The monomer–dimer gas on a two-dimensional net with coordination 4 and 6

The infinite net has sites A, B and C in each cell (r₁,r₂). The bonds are A–A(0,1), A–B, A–C(−1,0), B–B(0,1), B–C, B–C(0,−1), B–C(0,1), C–C(0,1) and their translates, where a bare letter means cell 0. Dimers cover bonds, no two sharing a site, with activity z = 2. Bound the pressure p = lim (ln Z)/N per site.

Bounds are rounded outwards (lower ones down, upper ones up), and the gaps between them come from the printed numbers.

By Heilmann–Lieb the matching polynomial's roots are real, with squares x ≤ 4(6 − 1) = 20. So p is the mean of g(x) = ½ ln(1 + 2x), whose derivatives alternate in sign. By Godsil, ⟨xᵏ⟩ counts closed walks of length 2k on the tree of self-avoiding paths.

From A, the paths of 1, 2, … steps number 4, 16, 76, 324, 1272, and the closed walks of 2, 4, … steps 4, 4² + 2×3 + 2×5 = 32, 4³ + 2×4×16 + 2×3² + 2×5² + 76 = 336, then 4084 and 53988.
From B or C, the paths of 1, 2, … steps number 6, 28, 114, 438, 1688, and the closed walks of 2, 4, … steps 6, 6² + 3 + 5×5 = 64, 6³ + 2×6×28 + 3² + 5×5² + 114 = 800, then 10746 and 150294.
With four rings of 3 bonds per cell, the mean first departs from that on the tree of all non-reversing paths at k = 3: 1960/3 − 6×4/3 = 1936/3.

For k = 0, 1, …, the moments mₖ = ⟨xᵏ⟩ begin 1, 16/3, 160/3, 1936/3, 25576/3, 118192, 5064100/3, 73785952/3. The means of (20 − x)xᵏ begin 44/3, 160/3, 1264/3, 13144/3, 156944/3, 2027420/3.

A Gauss, Radau or Lobatto rule replaces the spectrum by a few weighted nodes with the same moments up to order K, fixing none, one or both ends of x's range as nodes. The others are the roots of a polynomial that is orthogonal under the weight which vanishes at those ends. The rule integrates a Hermite interpolant of g, whose remainder has one sign, so rules with a node at 0 give lower bounds and the others upper bounds.
K = 1: Lobatto gives (11/15) g(0) + (4/15) g(20), so p ≥ 0.495.
   Gauss gives g(16/3), so p ≤ 1.229.
K = 2: Radau gives (7/15) g(0) + (8/15) g(10), so p ≥ 0.811.
   Radau gives (121/135) g(40/11) + (14/135) g(20) ≈ 0.947 + 0.193, so p ≤ 1.140.
K = 3: Lobatto gives (469/1185) g(0) + 0.55794 g(79/10) + (28/605) g(20) ≈ 0 + 0.787 + 0.086, so p ≥ 0.873.
   Gauss, from the roots of 2x² − 29x + 48, gives 0.6793 g((29 − √457)/4) + 0.3207 g((29 + √457)/4) ≈ 0.534 + 0.524, so p ≤ 1.058.
K = 4: Radau, from the roots of 2x² − 37x + 128, gives (7/24) g(0) + 0.485397 g((37 − √345)/4) + 0.2229 g((37 + √345)/4) ≈ 0 + 0.5639 + 0.3745, so p ≥ 0.938.
   Radau, from the roots of 134x² − 1679x + 2256, gives 0.61751 g(1.5306) + 0.36238 g(10.999) + (112/5569) g(20) ≈ 0.4327 + 0.5681 + 0.0373, so p ≤ 1.039.
K = 5: Lobatto, from the roots of 7896x² − 132766x + 400195, gives 0.2643 g(0) + 0.46965 g(3.9353) + 0.2578 g(12.88) + 0.008252 g(20) ≈ 0 + 0.5126 + 0.4237 + 0.0153, so p ≥ 0.951.
   Gauss, from the roots of 672x³ − 15094x² + 81607x − 63888, gives 0.48568 g(0.9392) + 0.34327 g(6.943) + 0.17105 g(14.58) ≈ 0.2567 + 0.4635 + 0.2913, so p ≤ 1.012.
K = 6: Radau, from the roots of 55902x³ − 1483734x² + 11008567x − 19913203, gives 0.2138 g(0) + 0.4016 g(2.678) + 0.2464 g(8.874) + 0.1382 g(14.99) ≈ 0 + 0.371 + 0.361 + 0.237, so p ≥ 0.969.
   Radau, from the roots of 3173282x³ − 66181794x² + 321529647x − 215922148, gives 0.4488 g(0.7974) + 0.3489 g(6.123) + 0.1990 g(13.94) + 0.003321 g(20) ≈ 0.214 + 0.451 + 0.335 + 0.006, so p ≤ 1.006.

Gaps are relative to the last row's midpoint, p ≈ 0.986, and K = 9 is skipped.
K | p ≥ | p ≤ | gap/p
6 | 0.969 | 1.006 | 3.8%
7 | 0.973 | 0.997 | 2.4%
8 | 0.980 | 0.995 | 1.5%
10 | 0.9839 | 0.9898 | 0.60%
11 | 0.9845 | 0.9883 | 0.39%
These rules and 11 exact moments took 0.7 s. The Mayer series begins 16/3 − 160/3 + 7744/9 − 51152/3 ≈ −16238, with growing terms. At K = 8, knowing only x ≤ 40 gives p ≤ 0.996, and having no ceiling p ≤ 0.997, which multiply the gap by 1.1 and 1.1.

The covered share of the sites is ρ = ⟨zx/(1 + zx)⟩. Its derivatives in x alternate too, and the rules without the top node are Padé approximants. These are the first few.
ρ ≤ 16z/(3 + 16z) ≤ 0.9143
ρ ≥ 16z/(3 + 30z) ≥ 0.5079
ρ ≤ (32z + 144z²)/(6 + 87z + 144z²) ≤ 0.8466
ρ ≥ (32z + 272z²)/(6 + 111z + 384z²) ≥ 0.6530
ρ ≤ (10752z + 133984z² + 191664z³)/(2016 + 45282z + 244821z² + 191664z³) ≤ 0.8026
K = 11 gives 0.741 ≤ ρ ≤ 0.758. The Bethe approximation, which ignores rings, gives p ≈ 0.9883, and that is not excluded by the bounds.